How much frustration a ferromagnet on the body-centred tetragonal lattice survives, J = (J₁, −1)

Spins 1/2 sit on the infinite body-centred tetragonal lattice (square layers, each over the squares' centres of the last). Its 3D cell has one site (A), and A(0,0,1) is A shifted by (0,0,1) cells. Each cell's six bonds form two symmetry classes:
class 1, J₁ > 0: A–A(0,0,1), A–A(1,−1,0) (in a layer, making sheets)
class 2, J₂ = −1: A–A(1,0,0), A–A(0,1,0), A–A(1,0,1), A–A(0,1,1) (between layers, making a connected net)
H = Σ J Sᵢ·Sⱼ counts each bond once, with ħ = 1. Bound J₁*, the largest J₁ at which the fully polarized state is a ground state.

Bounds are rounded outwards (lower ones down, upper ones up), and a tiny safety margin can shift even round values. Gaps and percentages come from the printed bounds.

Let p₁, p₂ average the singlet projector Π = 1/4 − S·S by class. A cell's energy exceeds the polarized state's by −2J₁p₁ + 4p₂. Three spins obey aΠ₁₂ + bΠ₂₃ ≥ Π₁₃/(1/a + 1/b) for a, b > 0, like conductances in series. The path A–A(1,0,1)–A(0,0,1) spans a class-1 bond. Sharing each ferromagnetic coupling among that path's symmetry copies gives 1 to each of its two class-2 bonds. So J₁* ≥ 1/(2 × 1) = 1/2.

To test a magnon, tilt the spins by small angles proportional to u = 1 on A, changing sign with each step along the second or third axis. A bond's Π is then proportional to (Δu)², and by class Σ(Δu)² is 2 × 2² = 8 and 2 × 2² = 8. So J₁* ≤ 8/8 = 1.

Each of these optimized states lies below the polarized one for J₁ over its entry, by interval arithmetic.
state | J₁* ≤
two magnons over 3000 nearby relative positions, with Bloch phases (0°, 0°, 0°) per cell | 0.956
three magnons over 9000 nearby relative positions, with Bloch phases (180°, 0°, 180°) per cell | 0.969
four magnons over 12000 nearby relative positions, with Bloch phases (0°, 0°, 0°) per cell | 0.997
two unentangled spins, repeated by (1,0,0) (1,−1,1) (0,1,1), with p₁ = 0.50 | 1.001
one 14-site cluster, repeated by (2,−1,−1) (1,0,2) (0,3,1), with p₁ = 0.56 | 0.895
one 14-site cluster joined by three 4-site gates, repeated by (2,1,1) (2,−3,−1) (1,0,2), with p₁ = 0.58 | 0.865

Spread the coefficients of −2J₁p₁ + 4p₂ over a cluster to make an operator W, perhaps with added terms whose weights cancel over equivalent places. If W ≥ 0, then summing its symmetry copies shows that no state lies below the polarized one, so J₁* ≥ J₁. Here are six of 49 clusters tried with tuned weights, each the best trade-off of bound and simplicity in its size range, except IV, picked as a weaker contrast:
I, a class-2 bond with three of its 18 neighbours: A, A(1,0,0), A(0,0,−1), A(0,1,0), A(1,−1,0)
II, a triangle with five of its 22 neighbours: A, A(1,0,0), A(0,1,0), A(0,0,−1), A(1,0,1), A(0,1,1), A(1,−1,0), A(−1,1,0)
III, a triangle with eight of its 22 neighbours: A, A(1,0,0), A(0,1,0), A(0,0,−1), A(1,1,1), A(1,1,0), A(1,0,1), A(0,1,1), A(0,0,1), A(1,−1,0), A(−1,1,0)
IV, A with eight of its twelve neighbours and two further sites: A, A(1,0,0), A(−1,0,0), A(0,1,0), A(0,−1,0), A(1,0,1), A(−1,0,−1), A(0,1,1), A(0,−1,−1), A(1,1,1), A(−1,−1,−1)
V, A with its twelve neighbours: A, A(0,0,1), A(0,0,−1), A(1,−1,0), A(−1,1,0), A(1,0,0), A(−1,0,0), A(0,1,0), A(0,−1,0), A(1,0,1), A(−1,0,−1), A(0,1,1), A(0,−1,−1)
VI, A with its twelve neighbours and two further sites: A, A(0,0,−1), A(1,−1,0), A(−1,1,0), A(1,0,0), A(0,1,0), A(−1,0,−1), A(0,−1,−1), A(0,0,1), A(−1,0,0), A(0,−1,0), A(1,0,1), A(0,1,1), A(1,−1,−1), A(−1,1,−1)
The table has the best J₁ at which a search by Newton's method certified each, to 0.001, with the number of free weights in brackets.
cluster | sites | equal weights | tuned weights | added pair terms | added four-site terms | gap relative to 0.865 | seconds
I | 5 | 0.535 | 0.574 (6) | none free | 0.610 (8) | 29% | 0.2
II | 8 | 0.614 | 0.656 (8) | 0.662 (11) | 0.666 (73) | 23% | 1
III | 11 | 0.625 | 0.686 (14) | 0.691 (25) | not run | 20% | 4
IV | 11 | 0.499 | 0.499 (1) | 0.499 (2) | 0.499 (4) | 42% | 0.5
V | 13 | 0.649 | 0.713 (2) | 0.714 (3) | not run | 17% | 4
VI | 15 | 0.616 | 0.721 (13) | 0.723 (27) | not run | 16% | 61

At J₁ = 0.72, number the sites of VI from 1 to 15 and share out these weights evenly:
Π, class 1, total −1.44: −0.221 over 1–2; −0.394 over 1–3, 1–4; −0.182 over 1–9; −0.06 over 2–14, 2–15; −0.045 over 3–14, 4–15; −0.15 over 5–6, 7–8; −0.268 over 5–12, 6–13, 7–10, 8–11; −0.12 over 10–11, 12–13
Π, class 2, total 4: 1.145 over 1–5, 1–6, 1–7, 1–8; 1.059 over 1–10, 1–11, 1–12, 1–13; 0.519 over 2–5, 2–6, 2–7, 2–8; 0.433 over 3–5, 3–8, 4–6, 4–7; 0.37 over 3–11, 3–12, 4–10, 4–13; 0.152 over 5–14, 6–15, 7–15, 8–14; 0.322 over 9–10, 9–11, 9–12, 9–13
Interval Cholesky factorization proves W ≥ 0.0010 outside the polarized multiplet, where it vanishes, so J₁* ≥ 0.72. The table's 0.721 comes from a separate certificate at that J₁, with the weights tuned to seven decimals.

The best lower bound is the table's entry for VI with added pair terms, whose certificate isn't printed. So 0.723 ≤ J₁* ≤ 0.865. Cluster VI closes 61% of the distance from 0.5 to 0.865. The softest single magnon found would put the threshold at 1.000, which the state of one 14-site cluster joined by three 4-site gates proves too high by at least 0.135.